The ground-state spin of V₈Cr₄ as a cubane inside an eight-membered ring

Sites 1, 2, 3, 4, 6, 8, 10, 12 are V⁴⁺ (s = 1/2); sites 5, 7, 9, 11 are Cr³⁺ (s = 3/2). H = Σ J Sᵢ·Sⱼ over 26 bonds (model values, cm⁻¹):
J = 200 on 1–6, 1–12, 2–6, 2–8, 3–8, 3–10, 4–10, 4–12
J = 60 on 1–2, 1–3, 1–4, 2–3, 2–4, 3–4
J = 20 on 1–5, 2–7, 3–9, 4–11
J = 10 on 5–6, 5–12, 6–7, 7–8, 8–9, 9–10, 10–11, 11–12
Without diagonalizing, which total spin from 0 to 10 has the least energy E(S)? M is the total Sᶻ.

Bounds are rounded outwards (lower ones down, upper ones up). Differences and the percentage come from the printed bounds.

Lieb–Mattis fails on the loop 1–2–3–1, with its 3 antiferromagnetic bonds. A best collinear state turns 6, 8, 10, 12 down and frustrates 10 bonds, for an energy −610 + 2×150 = −310 and |M| = 6. Others tie with it at |M| = 0 and 3.

S(A) sums the spins on the sites A, and a ⊗ b → c gives the sizes of two spins and of their sum. In a coupled state Sᵢ acts as gᵢS(A) (projection theorem), with g = 1 at first. Joining A to B adds the energy K times the product S(A)·S(B), where K = Σ J gᵢgⱼ over the bonds between them:
  Align S(1,2) to 1: g = 1/2, inner bonds 60×0.25 = 15.
  Align S(10,12) to 1: g = 1/2.
  S₅ with S₇, 3/2 ⊗ 3/2 → 0: product (0 − 3.75 − 3.75)/2 = −3.75, K = 0, energy 0.
  S₄ with S(10,12), 1/2 ⊗ 1 → 1/2: product (0.75 − 0.75 − 2)/2 = −1, K = 2×200×(1/2) = 200, energy −200; g scales by (0.75 − 1)/0.75 = −1/3 and 4/3.
  S(4,10,12) with S₈, 1/2 ⊗ 1/2 → 1: product (2 − 0.75 − 0.75)/2 = 0.25, K = 0, energy 0; g scales by 1/2 and 1/2.
  S₃ with S(4,8,10,12), 1/2 ⊗ 1 → 1/2: product (0.75 − 0.75 − 2)/2 = −1, K = 60×(−1/6) + 200×(1/2) + 200×(1/3) = 470/3, energy −470/3; g scales by (0.75 − 1)/0.75 = −1/3 and 4/3.
  S(1,2) with S(3,4,8,10,12), 1 ⊗ 1/2 → 1/2: product (0.75 − 2 − 0.75)/2 = −1, K = 2×60×(−1/3)×(1/2) + 2×60×(−2/9)×(1/2) + 200×(4/9)×(1/2) + 200×(1/2)×(2/3) = 700/9, energy −700/9; g scales by (2 − 1)/0.75 = 4/3 and −1/3.
  S(1,2,3,4,8,10,12) with S₆, 1/2 ⊗ 1/2 → 0: product (0 − 0.75 − 0.75)/2 = −0.75, K = 2×200×(2/3) = 800/3, energy −200.
  S₉ with S₁₁, 3/2 ⊗ 3/2 → 0: product (0 − 3.75 − 3.75)/2 = −3.75, K = 0, energy 0.
So min E ≤ 15 − 2×200 − 470/3 − 700/9 = −5575/9, with S = 0. A matrix-product state certifies E(0) ≤ −674.87. Any sector with a lower bound above that is out.

Split H − 500M into solvable pieces and their symmetry images, whose minima add up to a lower bound. M′ is a piece's own M:
  60 S₁·S₃ − 60M′ is least at 1/2 ⊗ 1/2 → 0: 60×(−0.75) − 60×0 = −45; likewise S₂·S₄
  30 S₁·S₆ − 30M′ is least at 1/2 ⊗ 1/2 → 0: 30×(−0.75) − 30×0 = −22.5; likewise S₁·S₁₂, S₂·S₆, S₂·S₈, S₃·S₈, S₃·S₁₀, S₄·S₁₀ and S₄·S₁₂
  100 S₁·S(6,12) − 150M′ is least at 1/2 ⊗ 1 → 1/2: 100×(−1) − 150×(1/2) = −175; likewise S₂·S(6,8), S₃·S(8,10) and S₄·S(10,12)
  30 S(1,2,6)² − 90M′ is least at spin 1/2: 30×0.75 − 90×(1/2) = −22.5; likewise S(1,4,12)², S(2,3,8)² and S(3,4,10)²
  5 S(1,5,6)² − 25M′ is least at spin 3/2: 5×3.75 − 25×(3/2) = −18.75 [8 images]
Bonds in several pieces get their full J: 2×10 = 20 on 1–5; 100 + 60 + 30 + 10 = 200 on 1–6 (and bonds equivalent by symmetry). The pieces' fields total 150 + 2×90 + 60 + 2×30 + 2×25 = 500 on 1, 2, 3, 4; 2×25 = 50 on 5, 7, 9, 11; 2×150 + 90 + 2×30 + 2×25 = 500 on 6, 8, 10, 12. The field missing on single spins costs at most 4×450×(3/2) = 2700. Subtract the squares' s(s+1) terms, 480. The sum is −2×45 − 8×22.5 − 4×175 − 4×22.5 − 8×18.75 − 2700 − 480 = −4390, so at M = S, E(S) ≥ −4390 + 500S. That reaches −674.87 at S ≈ 7.43, and excludes S ≥ 8.

A moment bound minimizes ⟨H⟩ requiring only ⟨O†O⟩ ≥ 0 for spin polynomials O of a given degree (at degree 3, scalars and vectors on connected sites), and that S² acts as S(S+1) in the moments used. Optimality adds two facts about a sector's lowest state: ⟨[H, Sᵢ·Sⱼ×Sₖ]⟩ = 0, and ⟨[O, [H, O]]⟩ ≥ 0 for O = Σ c Sᵢ·Sⱼ. Certified bounds on E(S) (costs are for S = 0), with a dash where one wasn't run:
S | multiplets | degree 1 (13 moments, <0.1 s) ≥ | degree 2 (258, 0.3 s) ≥ | + optimality (258, 0.5 s) ≥ | + degree 3 (1446, 3 s) ≥ | trial ≤
0 | 604 | −996.61 | −680.28 | −678.16 | −675.01 | −674.87
1 | 1606 | −999.70 | −680.48 | −678.28 | −674.92 | −674.68
2 | 2098 | −1000.88 | −680.40 | −678.18 | −674.63 | −674.34
3 | 2024 | −1000.93 | −680.00 | −677.80 | −674.15 | –
4 | 1560 | −999.55 | −679.21 | −677.05 | −673.45 | –
5 | 979 | −996.05 | −677.89 | −675.80 | −672.50 | –
6 | 497 | −988.38 | −673.07 | – | – | –
7 | 198 | −963.54 | −557.89 | – | – | –
The spins not listed are already excluded.

Degree 1 removes none; degree 2 removes S = 6 and 7; optimality removes none; degree 3 removes S = 2 to 5. E(0) is enclosed to 0.14 cm⁻¹ (0.021% of 674.87). The bounds don't decide between S = 0 and 1. The trial energy for S = 1 is 0.19 cm⁻¹ above that for 0, and E(1) is enclosed to 0.24.

Uncertified, symmetrized ⟨Sᵢ·Sⱼ⟩ at S = 0 in the last relaxation (trial state in brackets), for one bond of each symmetry class: 0.17 (0.17) on 1–2, 0.10 (0.10) on 1–3, −0.12 (−0.12) on 1–5, −0.45 (−0.45) on 1–6, −0.01 (−0.01) on 5–6.